Weighted clusters for the transverse-field Ising ferromagnet on the stacked martini lattice, J = (−1, −1, −1, −1), h = 5

Spins 1/2 with Pauli matrices X, Y, Z sit on the infinite stacked martini lattice (identical layers directly above each other). Its 3D cell has four sites (A1 to A3, B), and B(0,−1,0) is B shifted by (0,−1,0) cells. Each cell's ten bonds form four symmetry classes:
class 1, J₁ = −1: A1–A2, A1–A3, A2–A3 (in a layer, making triangles)
class 2, J₂ = −1: A1–B(0,−1,0), A2–B(−1,0,0), A3–B (in a layer, making three-arm stars)
class 3, J₃ = −1: A1–A1(0,0,1), A2–A2(0,0,1), A3–A3(0,0,1) (between layers, making chains)
class 4, J₄ = −1: B–B(0,0,1) (between layers, making chains)
H = Σ J ZᵢZⱼ − h Σ Xᵢ counts each bond once, with h = 5. Bound the ground-state energy per site, e.

Bounds are rounded outwards (lower ones down, upper ones up). Unless stated otherwise, gaps and percentages come from the printed numbers.

Let z₁, z₂, z₃, z₄ be the means of ⟨ZZ⟩ over each class and x(A), x(B) those of ⟨X⟩ over each letter's sites. Then e = −0.75 z₁ − 0.75 z₂ − 0.75 z₃ − 0.25 z₄ − 3.75 x(A) − 1.25 x(B). A site's X term anticommutes with its half of its bonds, of norm 2.5 at an A site and 2.5 at a B site. Their squares add, so e ≥ −(3/4)√(5² + 2.5²) − (1/4)√(5² + 2.5²) ≥ −5.5902.

Any state bounds e from above. These repeat a unit along the given cell vectors, perhaps with commuting or disjoint gates on top, so that interval arithmetic can evaluate them on the infinite lattice.
optimized unit | repeated by | e ≤
four unentangled spins | (1,0,0) (0,1,0) (0,0,1) | −5 + 10⁻⁶
four spins with 10 commuting gates exp(−iθSᶻSᶻ), one a bond, in local axes | (1,0,0) (0,1,0) (0,0,1) | −5.1249
one 16-site cluster | (1,0,0) (0,1,2) (0,1,−2) | −5.0950
one 16-site cluster joined by four 4-site gates | (1,0,0) (0,1,0) (0,0,4) | −5.1261

For Anderson's cluster bound, spread one cell's total couplings, −3 for z₁, −3 for z₂, −3 for z₃, −1 for z₄, −15 for x(A) and −5 for x(B), over the matching terms in a cluster, to make an operator W. Averaged over its symmetry copies, ⟨W⟩ = 4e in the ground state, so e ≥ λ/4 for its lowest eigenvalue λ. The weights can be tuned, and other terms added with weights that cancel over equivalent places, since neither changes that average. These are five of 27 clusters tried with tuned weights, each the best trade-off of bound and simplicity in its size range, except IV, picked as a weaker contrast:
I, a class-3 bond with four of its eight neighbours: A1, A1(0,0,1), B(0,−1,0), B(0,−1,1), A2, A3
II, A1 with its five neighbours and three further sites: A1, A3, A2, B(0,−1,0), A1(0,0,1), A1(0,0,−1), A2(1,−1,0), B(0,−1,1), B(0,−1,−1)
III, A1 with its five neighbours and four further sites: A1, B(0,−1,0), A2, A3, A1(0,0,1), A1(0,0,−1), B(0,−1,1), B(0,−1,−1), A3(0,−1,0), A2(1,−1,0)
IV, B with four of its five neighbours and six further sites: B, A3, A2(1,0,0), B(0,0,1), B(0,0,−1), A1, A1(1,0,0), A3(0,0,1), A3(0,0,−1), A2(1,0,1), A2(1,0,−1)
V, a class-2 bond with its eight neighbours and two further sites: A1, B(0,−1,0), A1(0,0,1), A1(0,0,−1), B(0,−1,1), B(0,−1,−1), A2, A3, A3(0,−1,0), A2(1,−1,0), A2(0,−1,0), A3(1,−1,0)

The table has certified lower bounds on e, with the number of free weights in brackets. The gap is from a row's best bound to the best trial state's energy, relative to that energy's magnitude, 5.1261.
cluster | sites | bonds by class | equal weights | tuned weights | added pair terms | added three-site terms | gap | seconds
I | 6 | 3+2+1+1 | −5.3464 | −5.2385 (5) | −5.2374 (12) | −5.2374 (28) | 2.2% | 0.3
II | 9 | 3+4+2+2 | −5.3111 | −5.1862 (9) | −5.1805 (32) | −5.1804 (138) | 1.1% | 8
III | 10 | 3+5+2+2 | −5.3411 | −5.1797 (7) | −5.1706 (22) | −5.1706 (73) | 0.87% | 5
IV | 11 | 2+6+4+2 | −5.3078 | −5.2142 (4) | −5.2135 (12) | −5.2135 (50) | 1.7% | 3
V | 12 | 5+5+2+2 | −5.3563 | −5.1784 (9) | −5.1694 (38) | not run | 0.84% | 8
On V, tuned weights close 77% of the gap from −5.3563 and added pair terms 3.9%. The 10 sites of III beat the 11 of IV by 0.0429.

Number the sites of III from 1 to 10. Each row's terms share its weight evenly.
for | terms | equal weight | mean in a ground state of that W | tuned weight
z₁ | 1–3, 1–4 | −2 | 0.356 | −3
z₁ | 3–4 | −1 | 0.328 | 0
z₂ | 1–2 | −0.6 | 0.256 | −2
z₂ | 2–9, 2–10 | −1.2 | 0.165 | −0.8
z₂ | 5–7, 6–8 | −1.2 | 0.204 | −0.2
z₃ | 1–5, 1–6 | −3 | 0.396 | −3
z₄ | 2–7, 2–8 | −1 | 0.196 | −1
x(A) | 1 | −15/7 | 0.770 | −11.5
x(A) | 3, 4 | −30/7 | 0.904 | −1.4
x(A) | 5, 6 | −30/7 | 0.900 | −1.9
x(A) | 9, 10 | −30/7 | 0.986 | −0.2
x(B) | 2 | −5/3 | 0.915 | −4.3
x(B) | 7, 8 | −10/3 | 0.963 | −0.7
Equal weights let x(A) be 0.770 on site 1 but 0.986 on the equivalent site 9. Tuning gives these two terms the weights −12 and −0.10, and both means become 0.944 in a mixture of the tuned W's lowest states. With these rounded weights, interval Cholesky factorization proves W ≥ −20.7196, so e ≥ −5.1799. The table's −5.1797 comes from a separate certificate, with the weights tuned to seven decimals.

That optimum still tells apart operators that the lattice makes equivalent. Added terms equalize the sets (a) and (b) in turn, each the best of up to four tried, using three of the 15 further free weights.
set | added terms | mean just before its turn | weight
(a) | Y₁Y₇, Y₁Y₈ | −0.006 | 0.33
(a) | Y₂Y₅, Y₂Y₆ | −0.029 | −0.1
(a) | Y₇Y₉, Y₈Y₉, Y₇Y₁₀, Y₈Y₁₀ | −0.100 | −0.23
(b) | Z₁Z₉, Z₁Z₁₀ | 0.071 | −0.08
(b) | Z₉Z₁₀ | 0.274 | 0.08
The 13 earlier weights are now −3.01, 0.01, −1.82, −1.02, −0.16, −3, −1, −11.52, −1.52, −1.84, −0.12, −4.5, −0.5. With this rounding, W ≥ −20.6928, so e ≥ −5.1732, a gain of 0.0067. With unrounded weights, the two steps bring 63% and 37% of the gain. The table's −5.1706 comes from a separate certificate, with all 22 free weights tuned to seven decimals.

The best lower bound is the table's entry for V with added pair terms, whose certificate isn't printed. So −5.1694 ≤ e ≤ −5.1261, which is 0.1261 to 0.1694 below the unentangled state's −5. Quantum Monte Carlo on 768 sites at temperature 1/10 gives an uncertified −5.1351 ± 0.0018, 79% of the way from the lower bound to the upper.
uncertified mean | optimum of cluster V | best trial state | difference × coefficient in e
z₁ | 0.1836 | 0.1255 | 0.0436
z₂ | 0.1413 | 0.0844 | 0.0427
z₃ | 0.1805 | 0.1095 | 0.0533
z₄ | 0.1555 | 0.1009 | 0.0137
x(A) | 0.9484 | 0.9707 | −0.0836
x(B) | 0.9559 | 0.9771 | −0.0265
The last column adds up to 0.0432, which differs from cluster V's gap of 0.0433 owing to rounding.

Retuning cluster III, without added terms, at other values of h gives these bounds, beside some of its uncertified means:
h | e ≥ | x(A) | x(B)
2 | −2.9078 | 0.42 | 0.42
3 | −3.4572 | 0.69 | 0.69
4 | −4.2601 | 0.88 | 0.89
6 | −6.1380 | 0.97 | 0.97
7 | −7.1123 | 0.98 | 0.98
9 | −9.0821 | 0.99 | 0.99
Used as a trial state at another h, the original ground state has energy e + (−0.75 x(A) − 0.25 x(B))(h − 5), which can't be below that row's bound. Since e ≤ −5.1261, h = 9 gives 0.75 x(A) + 0.25 x(B) ≤ (−9.0821 + 5.1261)/(−4) ≤ 0.989 and h = 4 gives 0.75 x(A) + 0.25 x(B) ≥ (−4.2601 + 5.1261)/1 ≥ 0.866.